The monomer–dimer gas on the bilayer honeycomb lattice with two types of bond

The infinite bilayer honeycomb lattice has sites A, B, C and D in each cell (r₁,r₂). With a bare letter meaning cell 0, the bonds of type 1 are the translates of A–C, A–C(−1,0), A–C(0,−1), B–D, B–D(−1,0) and B–D(0,−1); those of type 2 are the translates of A–B and C–D. Dimers cover bonds, no two sharing a site, with activity z on type 1 and 2z on type 2, where z = 2. Bound the pressure p = lim (ln Z)/N per site.

Bounds are rounded outwards (lower ones down, upper ones up). Gaps and percentages come from the printed numbers.

By Heilmann–Lieb the matching polynomial's roots are real, with squares x ≤ 4×4 = 16, as a path continues along bonds of total weight at most 4. So p is the mean of g(x) = ½ ln(1 + 2x), whose derivatives alternate in sign. By Godsil, ⟨xᵏ⟩ counts closed walks of length 2k on the tree of self-avoiding paths, each outward step weighted by its activity over z.

From any site, the paths of 1, 2, … steps weigh 5, 18, 66, 216, 744, and the closed walks of 2, 4, … steps 5, 5² + 3×4 + 2×3 = 43, 5³ + 2×5×18 + 3×4² + 2×3² + 66 = 437, then 4807 and 55385.
With three rings of 4 bonds per cell, of total weight 12, the mean first departs from that on the tree of all non-reversing paths at k = 4: 4831 − 8×12/4 = 4807.

For k = 0, 1, …, the moments mₖ = ⟨xᵏ⟩ begin 1, 5, 43, 437, 4807, 55385, 657925, 7987229. The means of (16 − x)xᵏ begin 11, 37, 251, 2185, 21527, 228235.

A Gauss, Radau or Lobatto rule replaces the spectrum by a few weighted nodes with the same moments up to order K, fixing none, one or both ends of x's range as nodes. The others are the roots of a polynomial that is orthogonal under the weight which vanishes at those ends. The rule integrates a Hermite interpolant of g, whose remainder has one sign, so rules with a node at 0 give lower bounds and the others upper bounds.
K = 1: Lobatto gives (11/16) g(0) + (5/16) g(16), so p ≥ 0.546.
   Gauss gives g(5), so p ≤ 1.199.
K = 2: Radau gives (18/43) g(0) + (25/43) g(43/5), so p ≥ 0.843.
   Radau gives (121/139) g(37/11) + (18/139) g(16) ≈ 0.8900 + 0.2264, so p ≤ 1.117.
K = 3: Lobatto gives (87/251) g(0) + 0.5918 g(251/37) + (21/341) g(16) ≈ 0 + 0.7927 + 0.1077, so p ≥ 0.900.
   Gauss, from the roots of 3x² − 37x + 56, gives 0.632572 g((37 − √697)/6) + 0.36743 g((37 + √697)/6) ≈ 0.47804 + 0.56898, so p ≤ 1.048.
K = 4: Radau, from the roots of 28x² − 437x + 1311, gives (110/437) g(0) + 0.4860 g(4.052) + 0.2623 g(11.56) ≈ 0 + 0.537 + 0.417, so p ≥ 0.954.
   Radau, from the roots of 116x² − 1229x + 1487, gives 0.5630 g(1.393) + 0.4083 g(9.202) + 0.02865 g(16) ≈ 0.3748 + 0.6054 + 0.0501, so p ≤ 1.031.
K = 5: Lobatto, from the roots of 1487x² − 20672x + 52421, gives 0.2206 g(0) + 0.45807 g(3.3367) + 0.30729 g(10.565) + 0.01406 g(16) ≈ 0 + 0.4667 + 0.4758 + 0.0246, so p ≥ 0.967.
   Gauss, from the roots of 55x³ − 1064x² + 5111x − 3838, gives 0.4484 g(0.9181) + 0.35873 g(6.2334) + 0.192904 g(12.1940) ≈ 0.2337 + 0.4664 + 0.3120, so p ≤ 1.013.
K = 6: Radau, from the roots of 3838x³ − 86772x² + 552121x − 854221, gives 0.1728 g(0) + 0.39083 g(2.2845) + 0.28589 g(7.7451) + 0.1505 g(12.58) ≈ 0 + 0.3356 + 0.4006 + 0.2456, so p ≥ 0.981.
   Radau, from the roots of 30834x³ − 544612x² + 2315599x − 1486531, gives 0.4091 g(0.7781) + 0.3505 g(5.391) + 0.2338 g(11.49) + 0.006578 g(16) ≈ 0.1920 + 0.4323 + 0.3714 + 0.0115, so p ≤ 1.008.

Gaps are relative to the last row's midpoint, p ≈ 0.995, and some odd K are skipped.
K | p ≥ | p ≤ | gap/p
6 | 0.981 | 1.008 | 2.7%
7 | 0.985 | 1.002 | 1.7%
8 | 0.9906 | 0.9998 | 0.92%
10 | 0.9936 | 0.9972 | 0.36%
12 | 0.9947 | 0.9962 | 0.15%
14 | 0.99522 | 0.99578 | 0.056%
15 | 0.99530 | 0.99566 | 0.036%
These rules and 15 exact moments took 0.7 s. The Mayer series begins 5 − 43 + 1748/3 − 9614 ≈ −9069, with growing terms. At K = 8, knowing only x ≤ 32 gives p ≤ 1.0007, and having no ceiling p ≤ 1.0014, which multiply the gap by 1.1 and 1.2.

The covered share of the sites is ρ = ⟨zx/(1 + zx)⟩. Its derivatives in x alternate too, and the rules without the top node are Padé approximants. These are the first few.
ρ ≤ 5z/(1 + 5z) ≤ 0.9091
ρ ≥ 25z/(5 + 43z) ≥ 0.5494
ρ ≤ (15z + 56z²)/(3 + 37z + 56z²) ≤ 0.8439
ρ ≥ (140z + 981z²)/(28 + 437z + 1311z²) ≥ 0.6840
ρ ≤ (275z + 2955z² + 3838z³)/(55 + 1064z + 5111z² + 3838z³) ≤ 0.8077
K = 15 gives 0.7714 ≤ ρ ≤ 0.7736. The Bethe approximation, which ignores rings, gives p ≈ 0.9887, and that lies 0.66% of p below the lower bound.